⁷⁷Sr in the p3/2–f5/2–p1/2 shell model with a surface delta force, spin 5/2

⁷⁷Sr is modelled as ten protons and eleven neutrons outside an inert ⁵⁶Ni core, in the finite basis of the orbits 1p3/2, 0f5/2 and 1p1/2 at ε = 0, 0.8 and 1.1 MeV. They interact only through the surface delta force −4πA δ(Ω₁₂), with all radial integrals set to 1 and A = 0.25 MeV. Bound E, the lowest of the 32 levels with spin I = 5/2.

Bounds are rounded outwards (lower ones down, upper ones up). Gaps come from the printed numbers, and each set of other percentages is rounded to sum to 100%, counting any unlisted rest.

Diagonal elements of the interaction V, in MeV:
p3/2–p3/2, J = 0…3: −0.50, −0.30, −0.10, −0.30
p3/2–f5/2, J = 1…4: −0.90, −0.36, −0.19, −0.36 (T = 0) and 0, −0.09, 0, −0.29 (T = 1)
p3/2–p1/2, J = 1, 2: −0.50, −0.30 (T = 0) and 0, −0.20 (T = 1)
f5/2–f5/2, J = 0…5: −0.75, −0.41, −0.17, −0.23, −0.07, −0.36
f5/2–p1/2, J = 2, 3: −0.20, −0.50 (T = 0) and −0.30, 0 (T = 1)
p1/2–p1/2, J = 0, 1: −0.25, −0.25
Between J = 0 pairs in p3/2, f5/2, p1/2, V ≈ [−0.50, −0.61, −0.35; −0.61, −0.75, −0.43; −0.35, −0.43, −0.25].

Average over all determinants of protons (p3/2)⁴ (f5/2)⁶, neutrons (p3/2)⁴ (f5/2)⁶ (p1/2)¹. Pair counts times means of the unrounded V, isospin 0 then 1, are 10·(−0.300) + 18·(−0.167) for p3/2–p3/2, 24·(−0.375) + 72·(−0.125) for p3/2–f5/2, 2·(−0.375) + 6·(−0.125) for p3/2–p1/2, 21·(−0.321) + 45·(−0.150) for f5/2–f5/2 and 3·(−0.375) + 9·(−0.125) for f5/2–p1/2. With Σε = 10.7, this centroid, taken without regard to spin, is −30.55.

H is the sum over 210 pairs of V + (ε₁ + ε₂)/20, whose lowest eigenvalues, with their (J, T), are at least −1.443 (0, 1), −1.443 (1, 0), −0.816 (1, 0), −0.800 (2, 0) and −0.793 (2, 1). So E ≥ 210·(−1.443) ≥ −303.03. By Sasaki's bound one pair state holds at most (21 − 1)/2 = 10 pairs, so filling the multiplets gives E ≥ 30·(−1.443) + 30·(−1.443) + 30·(−0.816) + 50·(−0.800) + 70·(−0.793) ≥ −206.57.

Minimizing ⟨H⟩ over two-body density matrices that obey necessary conditions gives a lower bound. Coupled to good angular momentum, the matrix has 63 entries, with ⟨I²⟩ = 35/4 (which fixes the spin only on average) and ⟨T²⟩ ≥ 3/4. D, Q and G require ⟨O†O⟩ ≥ 0 for O = aa, a†a† and a†a, and T1 and T2 require ⟨O†O + OO†⟩ ≥ 0 for a†a†a† and a†a†a, in blocks labelled by the rank and isospin of O. Where a row's optimum clearly violates a block not yet imposed, one is named.
conditions | blocks, largest size | E ≥ | gap | violated eigenvalue | time
D | 10, 5 | −193.18 | 14685% | G(1, 0): −20 | 30 ms
DQ | 20, 5 | −32.16 | 46% | G(2, 0): −0.083 | 50 ms
DG | 22, 8 | −33.98 | 212% | Q(2, 0): −0.13 | 80 ms
DQG | 32, 8 | −31.95 | 27% | T2(3/2, 1/2): −0.027 | 90 ms
+T1 | 45, 22 | −31.95 | 27% | T2(3/2, 1/2): −0.027 | 0.2 s
+T2 | 60, 66 | −31.89 | 22% | – | 1 s
From above, diagonalization (79 states, 60 ms) gives −31.65. So −31.89 ≤ E ≤ −31.65 MeV, with the lower bound from the +T2 row, whose own certificate isn't printed. Gaps to that upper bound are shares of 1.10 MeV, the trial state's gain below the centroid.

In the trial state, the DQG certificate's squares make up its gap of 0.30 MeV (G 82%, Q 18%). Of its 12 G blocks, these matter most. Listed, from unrounded values, are the lowest eigenvalue at the DQ optimum, the MeV lost if the block is dropped, its squares' value in the trial state, and the main transitions in its leading square.
block | eigenvalue | loss | value | transitions
(2, 0) | −0.08 | 0.042 | 0.13 | 66% p1/2→p3/2, 13% p1/2→f5/2, 10% p3/2→p1/2
(1, 0) | −0.03 | 0.038 | 0.12 | 52% p3/2→p3/2, 33% f5/2→p3/2, 6% p3/2→f5/2

The orbits' occupations (uncertified), and the number of pairs in the fullest J = 0 isotriplet:
optimum | p3/2 | f5/2 | p1/2 | pairs
DQ | 7.64 | 10.28 | 3.08 | 3.63
DQG | 7.72 | 10.31 | 2.97 | 3.37
+T1 | 7.72 | 10.31 | 2.97 | 3.37
+T2 | 7.72 | 10.32 | 2.96 | 3.24
diagonalization | 7.70 | 10.33 | 2.97 | 2.89

The lowest level of each of these spins, with the same H, has these two lower bounds and upper bound:
I | DQG | +T2 | E ≤
1/2 | −32.16 | −32.12 | −32.00
3/2 | −32.12 | −32.07 | −31.41
5/2 | −31.95 | −31.89 | −31.65
7/2 | −31.64 | −31.55 | −30.40
9/2 | −31.16 | −31.07 | −30.72
11/2 | −30.52 | −30.44 | −29.91
13/2 | −29.63 | −29.63 | −29.62
These figures can't order I = 3/2 against I = 1/2. Above the I = 1/2 level, I = 5/2 lies at 0.11 to 0.47, I = 9/2 lies at 0.93 to 1.40 and I = 7/2 lies at 0.45 to 1.72 MeV, and I = 11/2 and 13/2 lie above it too.